Four particles on a line with contact forces, of masses 2, 2, 3 and 2

In the 1D continuum (ħ = 1), four particles with masses 2, 2, 3 and 2 have
H = p₁²/4 + p₂²/4 + p₃²/6 + p₄²/4 − 6δ(x₁₂) − 4δ(x₁₃) − δ(x₁₄) − 4δ(x₂₃) − δ(x₂₄) + δ(x₃₄).
E is the bottom of the spectrum at zero total momentum, with no exchange symmetry imposed. Here xᵢⱼ = xᵢ − xⱼ.

Final and intermediate bounds are rounded outwards (lower ones down, upper ones up). Percentage gaps come from the printed bounds.

1. Pairs. If the momentum k is conjugate to a separation x, the lowest level of ak² − gδ(x) is −g²/(4a). A sum of such terms is at least the sum of their minima, and repulsions can be dropped. If each particle splits its kinetic energy equally among its attractive pairs, they get a = 1/6, 1/6, 5/24, 1/6, 5/24, and E ≥ −(36/(1/6) + 2·16/(1/6) + 2/(5/24))/4 = −104.4.

2. Local energy. The kinks of ψ = exp(−0.2(30|x₁₂| + 24|x₁₃| + 5|x₁₄| + 24|x₂₃| + 5|x₂₄| − 6|x₃₄|)) cancel every δ. With the particles in a given order, ψ decays along each gap at a rate that sums the coefficients across it. Let Q = Σ (change of rate at a particle)²/(its mass). With rates in units of 0.2, Hψ/ψ = −0.02Q. Up to symmetry the orders are
1234: rates 59, 58, 4; Q = 59²/2 + 1²/2 + 54²/3 + 4²/2 = 2721
1243: rates 59, 58, 42; Q = 59²/2 + 1²/2 + 16²/2 + 42²/3 = 2457
1324: rates 59, 53, 4; Q = 59²/2 + 6²/3 + 49²/2 + 4²/2 = 2961
1342: rates 59, 53, 59; Q = 59²/2 + 6²/3 + 6²/2 + 59²/2 = 3511
1423: rates 59, 53, 42; Q = 59²/2 + 6²/2 + 11²/2 + 42²/3 = 2407
3124: rates 42, 53, 4; Q = 42²/3 + 11²/2 + 49²/2 + 4²/2 = 1857
By Barta's inequality the worst order, 1342, gives E ≥ −0.02·3511 = −70.22.

3. The same ψ as a trial state. An order's weight is its relative multiplicity (1 unless marked) over the product of its rates:
Σ weights = 1/13688 + 1/143724 + 1/12508 + 1/184493 + 1/131334 + 1/8904 ≤ 0.00028531,
Σ weights·Q = 2721/13688 + 2457/143724 + 2961/12508 + 3511/184493 + 2407/131334 + 1857/8904 ≥ 0.69852,
so E ≤ −0.02·0.69852/0.00028531 ≤ −48.96.

Result: −70.22 ≤ E ≤ −48.96. Relative to the trial state's total binding, 48.96, the gaps are 113% (equal shares) and 43.4% (local energy). Orders equivalent to 1342 hold 1.9% of ψ², and those equivalent to 3124, with the largest weight, hold 39.4%.

The same argument bounds each pair of fragments. Their largest Q (0 for one without attraction) add up to one of these values, each shown for one split:
234 and 1: 29²/2 + 30²/3 + 1²/2 = 721
124 and 3: 35²/2 + 35²/2 = 1225
123 and 4: 54²/2 + 54²/2 = 2916
34 and 12: 30²/2 + 30²/2 = 900
24 and 13: 5²/2 + 5²/2 + 24²/2 + 24²/3 = 505
So the break-up threshold is at least −0.02·2916 = −58.32, which is too low for −48.96 to prove binding.

Second case. Four particles with masses 2, 2, 2 and 3 have
H = p₁²/4 + p₂²/4 + p₃²/4 + p₄²/6 − 6δ(x₁₂) − 6δ(x₁₃) + δ(x₁₄) − 6δ(x₂₃) + δ(x₂₄) − 3δ(x₃₄).

1. Pairs. If each particle splits its kinetic energy equally among its attractive pairs, they get a = 1/4, 5/24, 5/24, 1/4, and E ≥ −(36/(1/4) + 2·36/(5/24) + 9/(1/4))/4 = −131.4.

2. Local energy. The kinks of ψ = exp(−1.2(5|x₁₂| + 5|x₁₃| − |x₁₄| + 5|x₂₃| − |x₂₄| + 3|x₃₄|)) cancel every δ. With rates in units of 1.2, Hψ/ψ = −0.72Q. Up to symmetry the orders are
1234: rates 9, 8, 1; Q = 9²/2 + 1²/2 + 7²/2 + 1²/3 = 395/6
1243: rates 9, 8, 13; Q = 9²/2 + 1²/2 + 5²/3 + 13²/2 = 803/6
1324: rates 9, 12, 1; Q = 9²/2 + 3²/2 + 11²/2 + 1²/3 = 635/6
1342: rates 9, 12, 9; Q = 9²/2 + 3²/2 + 3²/3 + 9²/2 = 177/2
1423: rates 9, 12, 13; Q = 9²/2 + 3²/3 + 1²/2 + 13²/2 = 257/2
3124: rates 13, 12, 1; Q = 13²/2 + 1²/2 + 11²/2 + 1²/3 = 875/6
By Barta's inequality the worst order, 3124, gives E ≥ −0.72·(875/6) = −105.

3. The same ψ as a trial state.
Σ weights = 1/72 + 1/936 + 1/108 + 1/972 + 1/1404 + 1/156 = 409/12636 ≤ 0.032368,
Σ weights·Q = (395/6)/72 + (803/6)/936 + (635/6)/108 + (177/2)/972 + (257/2)/1404 + (875/6)/156 ≥ 3.1546,
so E ≤ −0.72·3.1546/0.032368 ≤ −70.17.

Result: −105 ≤ E ≤ −70.17. Relative to the trial state's total binding, 70.17, the gaps are 87.3% (equal shares) and 49.6% (local energy). Orders equivalent to 3124 hold 19.8% of ψ², and those equivalent to 1234, with the largest weight, hold 42.9%.

The same argument bounds each pair of fragments. Their largest Q (0 for one without attraction) add up to one of these values, each shown for one split:
234 and 1: 8²/2 + 6²/2 + 2²/3 = 154/3
124 and 3: 4²/2 + 6²/2 + 2²/3 = 82/3
123 and 4: 10²/2 + 10²/2 = 100
34 and 12: 3²/2 + 3²/3 + 5²/2 + 5²/2 = 65/2
24 and 13: 5²/2 + 5²/2 = 25
So the break-up threshold is at least −0.72·100 = −72, which is too low for −70.17 to prove binding.

Third case. Four particles with masses 2, 2, 3 and 2 have
H = p₁²/4 + p₂²/4 + p₃²/6 + p₄²/4 − 2δ(x₁₂) − 3δ(x₁₃) − 2δ(x₁₄) − 3δ(x₂₃) − 2δ(x₂₄) − 6δ(x₃₄).

1. Pairs. If each particle splits its kinetic energy equally among its pairs, they get a = 1/6, 5/36, 1/6, 5/36, 1/6, 5/36, and E ≥ −(3·4/(1/6) + 2·9/(5/36) + 36/(5/36))/4 = −115.2.

2. Local energy. The kinks of ψ = exp(−0.4(5|x₁₂| + 9|x₁₃| + 5|x₁₄| + 9|x₂₃| + 5|x₂₄| + 18|x₃₄|)) cancel every δ. With rates in units of 0.4, Hψ/ψ = −0.08Q. Up to symmetry the orders are
1234: rates 19, 28, 28; Q = 19²/2 + 9²/2 + 28²/2 = 613
1243: rates 19, 28, 36; Q = 19²/2 + 9²/2 + 8²/2 + 36²/3 = 685
1324: rates 19, 37, 28; Q = 19²/2 + 18²/3 + 9²/2 + 28²/2 = 721
1342: rates 19, 37, 19; Q = 19²/2 + 18²/3 + 18²/2 + 19²/2 = 631
1423: rates 19, 37, 36; Q = 19²/2 + 18²/2 + 1²/2 + 36²/3 = 775
3124: rates 36, 37, 28; Q = 36²/3 + 1²/2 + 9²/2 + 28²/2 = 865
By Barta's inequality the worst order, 3124, gives E ≥ −0.08·865 = −69.2.

3. The same ψ as a trial state.
Σ weights = 1/14896 + 1/19152 + 1/19684 + 1/13357 + 1/25308 + 1/37296 ≤ 0.00031135,
Σ weights·Q = 613/14896 + 685/19152 + 721/19684 + 631/13357 + 775/25308 + 865/37296 ≥ 0.21460,
so E ≤ −0.08·0.21460/0.00031135 ≤ −55.14.

Result: −69.2 ≤ E ≤ −55.14. Relative to the trial state's total binding, 55.14, the gaps are 109% (equal shares) and 25.5% (local energy). Orders equivalent to 3124 hold 8.6% of ψ², and those equivalent to 1342, with the largest weight, hold 24.0%.

The same argument bounds each pair of fragments. Their largest Q add up to one of these values, each shown for one split:
234 and 1: 27²/3 + 4²/2 + 23²/2 = 1031/2
124 and 3: 10²/2 + 10²/2 = 100
123 and 4: 14²/2 + 4²/2 + 18²/3 = 214
34 and 12: 18²/3 + 18²/2 + 5²/2 + 5²/2 = 295
24 and 13: 5²/2 + 5²/2 + 9²/2 + 9²/3 = 185/2
So the break-up threshold is at least −0.08·(1031/2) = −41.24, and the cluster is bound by at least 13.9.